The monomer–dimer gas on the square lattice with two types of bond

The infinite square lattice has sites A, B, C and D in each cell (r₁,r₂). With a bare letter meaning cell 0, the bonds of type 1 are the translates of A–B, A–B(−1,0), A–C and A–C(0,−1); those of type 2 are the translates of B–D, B–D(0,−1), C–D and C–D(−1,0). Dimers cover bonds, no two sharing a site, with activity 3z on type 1 and z on type 2, where z = 1/2. Bound the pressure p = lim (ln Z)/N per site.

Bounds are rounded outwards (lower ones down, upper ones up). Gaps and percentages come from the printed numbers.

By Heilmann–Lieb the matching polynomial's roots are real, with squares x ≤ 4×9 = 36, as a path continues along bonds of total weight at most 9. So p is the mean of g(x) = ½ ln(1 + (1/2)x), whose derivatives alternate in sign. By Godsil, ⟨xᵏ⟩ counts closed walks of length 2k on the tree of self-avoiding paths, each outward step weighted by its activity over z.

From A, the paths of 1, 2, … steps weigh 12, 60, 396, 2052, 13716, and the closed walks of 2, 4, … steps 12, 12² + 4×3×5 = 204, 12³ + 2×12×60 + 4×3×5² + 396 = 3864, then 77604 and 1618104.
From B or C, the paths of 1, 2, … steps weigh 8, 60, 312, 2052, 10584, and the closed walks of 2, 4, … steps 8, 8² + 2×3×9 + 2×3 = 124, 8³ + 2×8×60 + 2×3×9² + 2×3² + 312 = 2288, then 45508 and 944528.
From D, the paths of 1, 2, … steps weigh 4, 28, 228, 1092, 7452, and the closed walks of 2, 4, … steps 4, 4² + 4×7 = 44, 4³ + 2×4×28 + 4×7² + 228 = 712, then 13412 and 270952.
With four rings of 4 bonds per cell, of total weight 36, the mean first departs from that on the tree of all non-reversing paths at k = 4: 45580 − 8×36/4 = 45508.

For k = 0, 1, …, the moments mₖ = ⟨xᵏ⟩ begin 1, 8, 124, 2288, 45508, 944528, 20161648, 439107488. The means of (36 − x)xᵏ begin 28, 164, 2176, 36860, 693760, 13841360.

A Gauss, Radau or Lobatto rule replaces the spectrum by a few weighted nodes with the same moments up to order K, fixing none, one or both ends of x's range as nodes. The others are the roots of a polynomial that is orthogonal under the weight which vanishes at those ends. The rule integrates a Hermite interpolant of g, whose remainder has one sign, so rules with a node at 0 give lower bounds and the others upper bounds.
K = 1: Lobatto gives (7/9) g(0) + (2/9) g(36), so p ≥ 0.327.
   Gauss gives g(8), so p ≤ 0.805.
K = 2: Radau gives (15/31) g(0) + (16/31) g(31/2), so p ≥ 0.559.
   Radau gives (196/211) g(41/7) + (15/211) g(36) ≈ 0.636 + 0.105, so p ≤ 0.741.
K = 3: Lobatto gives (709/1632) g(0) + 0.5437 g(544/41) + (61/2796) g(36) ≈ 0 + 0.5526 + 0.0321, so p ≥ 0.584.
   Gauss, from the roots of 5x² − 108x + 244, gives 0.66998 g((54 − 4√106)/5) + 0.3300 g((54 + 4√106)/5) ≈ 0.2763 + 0.3883, so p ≤ 0.665.
K = 4: Radau, from the roots of 61x² − 1674x + 8501, gives 0.3144 g(0) + 0.4434 g(6.727) + 0.2422 g(20.72) ≈ 0 + 0.3266 + 0.2943, so p ≥ 0.620.
   Radau, from the roots of 709x² − 14067x + 27293, gives 0.63124 g(2.1797) + 0.36268 g(17.661) + 0.006079 g(36) ≈ 0.23264 + 0.41445 + 0.00895, so p ≤ 0.657.
K = 5: Lobatto, from the roots of 27293x² − 699360x + 3145045, gives 0.2893 g(0) + 0.43651 g(5.818) + 0.27234 g(19.81) + 0.0018452 g(36) ≈ 0 + 0.2975 + 0.3253 + 0.0027, so p ≥ 0.625.
   Gauss, from the roots of 297x³ − 10168x² + 84969x − 98456, gives 0.5163 g(1.376) + 0.30281 g(11.038) + 0.1809 g(21.82) ≈ 0.1352 + 0.2838 + 0.2241, so p ≤ 0.644.
K = 6: Radau, from the roots of 24614x³ − 988449x² + 11042200x − 28474425, gives 0.2243 g(0) + 0.392536 g(3.67967) + 0.242139 g(13.9636) + 0.14100 g(22.515) ≈ 0 + 0.20485 + 0.25148 + 0.17668, so p ≥ 0.6330.
   Radau, from the roots of 909883x³ − 29456175x² + 226693340x − 236405655, gives 0.491286 g(1.2328) + 0.301818 g(9.9417) + 0.206372 g(21.1991) + 0.000523543 g(36) ≈ 0.11796 + 0.26966 + 0.25291 + 0.00077, so p ≤ 0.6413.

Gaps are relative to the last row's midpoint, p ≈ 0.636, and K = 9 is skipped.
K | p ≥ | p ≤ | gap/p
6 | 0.6330 | 0.6413 | 1.3%
7 | 0.6339 | 0.6382 | 0.68%
8 | 0.6356 | 0.6378 | 0.35%
10 | 0.63625 | 0.63682 | 0.090%
11 | 0.63631 | 0.63662 | 0.049%
These rules and 11 exact moments took 0.1 s. The Mayer series begins 2 − 31/4 + 143/3 − 11377/32 ≈ −313.6, with growing terms. Over a range of z, K = 8 gives:
z | p ≥ | p ≤
1/8 | 0.290990 | 0.291010
1/4 | 0.44377 | 0.44406
1/2 | 0.6356 | 0.6378
1 | 0.8608 | 0.8702
2 | 1.110 | 1.138
5 | 1.464 | 1.535

The covered share of the sites is ρ = ⟨zx/(1 + zx)⟩. Its derivatives in x alternate too, and the rules without the top node are Padé approximants. These are the first few.
ρ ≤ 8z/(1 + 8z) = 0.8000
ρ ≥ 16z/(2 + 31z) ≥ 0.4571
ρ ≤ (40z + 244z²)/(5 + 108z + 244z²) = 0.6750
ρ ≥ (488z + 5828z²)/(61 + 1674z + 8501z²) ≥ 0.5626
ρ ≤ (2376z + 44516z² + 98456z³)/(297 + 10168z + 84969z² + 98456z³) ≤ 0.6326
K = 11 gives 0.6087 ≤ ρ ≤ 0.6108. The Bethe approximation, which ignores rings, gives p ≈ 0.63545, and that lies 0.14% of p below the lower bound.